Ising model on the square lattice, with J₁, J₂, J₃ and Y

The infinite square lattice consists of the integer points (x, y), with metric R² = x² + y². Each site has a spin σ = ±1, and H = Σ J σᵢσⱼ + Σ Y σᵢσⱼσₖσₗ, counting each pair once, with couplings labelled by symmetry class. Y acts on every image of the square (0,0), (1,0), (0,1), (1,1) (1 per site).

class | R² | example | pairs per site
1 | 1 | (0,0) to (1,0) | 2
2 | 2 | (0,0) to (1,1) | 2
3 | 4 | (0,0) to (2,0) | 2

Bound the ground-state energy per site, E₀, for (J₁, J₂, J₃, Y) = (4, 2, 2, 1), (3, 1, 1, −1), (−3, 1, 1, −1), (6, 2, 5, −1) and (4, −1, 1, −1).

With spatial averages C = ⟨σᵢσⱼ⟩ and U = ⟨σᵢσⱼσₖσₗ⟩, the energy per site is E = 2J₁C₁ + 2J₂C₂ + 2J₃C₃ + YU. An inequality that holds in every state of a small cluster can be averaged over all the cluster's symmetry images. That makes it a linear constraint on these moments in any configuration, periodic or not. Below, a, b, c, … are the values on a cluster's sites, in order, and brackets give the classes of their pairs. Each step adds a constraint that the last optimum violates, and minimizes E again. The steps were picked from a wider search, with the final certificate known.

For (4, 2, 2, 1), E = 8C₁ + 4C₂ + 4C₃ + U. Term by term, E ≥ −17 at the moments (C₁, C₂, C₃, U) = (−1, −1, −1, −1).
On the straight row a (0,0), b (1,0), c (2,0) [ab, bc in class 1; ac in 3], ⟨(a+b+c)²⟩ = 3 + 4C₁ + 2C₃ ≥ 1, as the sum is odd, so L₁ = 1 + 2C₁ + C₃ ≥ 0. It was −2 at the last optimum; now linear programming gives E ≥ −9 at (−1, −1, 1, −1).
On the right triangle a (0,0), b (1,0), c (0,1) [ab, ac in 1; bc in 2], (a+b+c)² ≥ 1 gives L₂ = 1 + 2C₁ + C₂ ≥ 0. It was −2, but (0, −1, −1, −1) still reaches −9.
On (0,0), (2,0), (1,1) [ac, bc in 2; ab in 3], (a+b+c)² ≥ 1 gives L₃ = 1 + 2C₂ + C₃ ≥ 0. It was −2; now E ≥ −19/3 at (−1/3, −1/3, −1/3, −1).
On the square a (0,0), b (1,0), c (0,1), d (1,1) [ab, ac, bd, cd in 1; ad, bc in 2; abcd in U], ⟨(1−a)(1−b)(1−c)(1−d) + (1+a)(1+b)(1+c)(1+d)⟩ = 2 + 8C₁ + 4C₂ + 2U, so L₄ = 1 + 4C₁ + 2C₂ + U ≥ 0. It was −2; now E ≥ −5 at (0, 0, −1, −1).
The certificate is E + 5 = 2L₁ + L₃ + L₄ + (1 + C₃), in which no term is negative. From above, a search of periodic cells suggests σ = −1 only where x − y ≡ 0, 1 mod 4 (4-site cell). Per cell 4 of 8, 4 of 8 and 8 of 8 pairs are antiparallel, which matches the optimum, so E₀ = −5.
Relative to the ordering energy (a uniformly random configuration’s energy minus this one’s), 5, the gap went 240%, 80%, 80%, 27%, 0, and dropping one constraint reopens it to 40% (L₁), 40% (L₃) or 27% (L₄). For general couplings the multipliers are J₁ − 2Y on L₁, J₂ − Y on L₃, Y on L₄ and 2J₃ + 3Y − J₁ − J₂ on (1 + C₃). Varying Y alone, the proof holds for 2/3 ≤ Y ≤ 2.

For (3, 1, 1, −1), E = 6C₁ + 2C₂ + 2C₃ − U. With L₁ to L₄, E ≥ −13/3 at (−1/3, −1/3, −1/3, 1).
On the centred square a (0,−1), b (−1,0), c (0,0), d (1,0), e (0,1) [ac, bc, cd, ce in 1; ab, ad, be, de in 2; ae, bd in 3], ⟨(a+b+c+d+e)²⟩ = 5 + 8C₁ + 8C₂ + 4C₃ ≥ 1, so L₅ = 1 + 2C₁ + 2C₂ + C₃ ≥ 0. It was −2/3; now E ≥ −4 at (−1/2, 0, 0, 1).
The certificate is E + 4 = (3/2)L₁ + L₂ + (1/2)L₅ + (1 − U). Take σ = −1 only where 2x + y ≡ 0, 1 mod 4 (4-site cell). Per cell 6 of 8, 4 of 8 and 4 of 8 pairs are antiparallel, which matches the optimum, so E₀ = −4.
Relative to the ordering energy, 4, the gap went 8.3%, 0, and dropping one constraint reopens it to 75% (L₁) or 8.3% (L₅). Dropping just L₂ costs nothing. As C₂ = −(1/2)L₁ + (1/2)L₅, any configuration within ε of E₀ has −(1/3)ε ≤ C₂ ≤ ε.

For (−3, 1, 1, −1), E = −6C₁ + 2C₂ + 2C₃ − U. With L₁ to L₅, E ≥ −9 at (1, 0, −1, 1).
On the sites of L₁, (a−b+c)² ≥ 1 gives L₆ = 1 − 2C₁ + C₃ ≥ 0. It was −2; now E ≥ −7 at (1, −1, 1, 1).
On the sites of L₂, (b+c−a)² ≥ 1 gives L₇ = 1 − 2C₁ + C₂ ≥ 0. It was −2; now E ≥ −13/3 at (1/3, −1/3, −1/3, 1).
On the sites of L₅, ⟨(a+b−c+d+e)²⟩ = 5 − 8C₁ + 8C₂ + 4C₃ ≥ 1, so L₈ = 1 − 2C₁ + 2C₂ + C₃ ≥ 0. It was −2/3; now E ≥ −4 at (1/2, 0, 0, 1).
The certificate is E + 4 = (3/2)L₆ + L₇ + (1/2)L₈ + (1 − U). Take σ = −1 only where y ≡ 0, 1 mod 4 (4-site cell). Per cell 2 of 8, 4 of 8 and 4 of 8 pairs are antiparallel, which matches the optimum, so E₀ = −4.
Relative to the ordering energy, 4, the gap went 125%, 75%, 8.3%, 0, and dropping one constraint reopens it to 75% (L₆), 25% (L₇) or 8.3% (L₈). The simpler choice of σ = +1 everywhere has moments (1, 1, 1, 1), so the certificate's nonzero term is L₈ = 2, and it lies (1/2)·2 = 1 above the lower bound.

For (6, 2, 5, −1), E = 12C₁ + 4C₂ + 10C₃ − U. With L₁ to L₈, E ≥ −11 at (0, 0, −1, 1).
The certificate is E + 11 = 4L₁ + 2L₅ + 4(1 + C₃) + (1 − U). Take σ = −1 only at (0,0), (1,1), (1,2), (0,3), with periods (2,2), (2,−2) (8-site 2√2×2√2 cell). Per cell 8 of 16, 8 of 16 and 16 of 16 pairs are antiparallel, which matches the optimum, so E₀ = −11.
Relative to the ordering energy, 11, dropping one constraint reopens the gap to 73% (L₁). Dropping just L₅ costs nothing. For general couplings the multipliers are J₁ − J₂ on L₁, J₂ on L₅, 2J₃ − J₁ on (1 + C₃) and −Y on (1 − U). Varying J₃ alone, the proof holds for J₃ ≥ 3. Below 3 the structure is beaten by σ = −1 only where 2x + y ≡ 0, 1 mod 4 (4-site cell), with moments (−1/2, 0, 0, 1).

For (4, −1, 1, −1), E = 8C₁ − 2C₂ + 2C₃ − U. With L₁ to L₈, E ≥ −9 at (−1, 1, 1, 1).
The certificate is E + 9 = 2L₁ + 4(1 + C₁) + 2(1 − C₂) + (1 − U). Take σ = −1 only where x + y ≡ 0 mod 2 (2-site √2×√2 cell). Per cell 4 of 4, 0 of 4 and 0 of 4 pairs are antiparallel, which matches the optimum, so E₀ = −9.
Relative to the ordering energy, 9, dropping one constraint reopens the gap to 44% (L₁). As C₃ = 1 + L₁ − 2(1 + C₁), and C₃ ≤ 1 always, any configuration within ε of E₀ has 1 − (1/2)ε ≤ C₃ ≤ 1.

The searches whose results were kept took 0.7 s.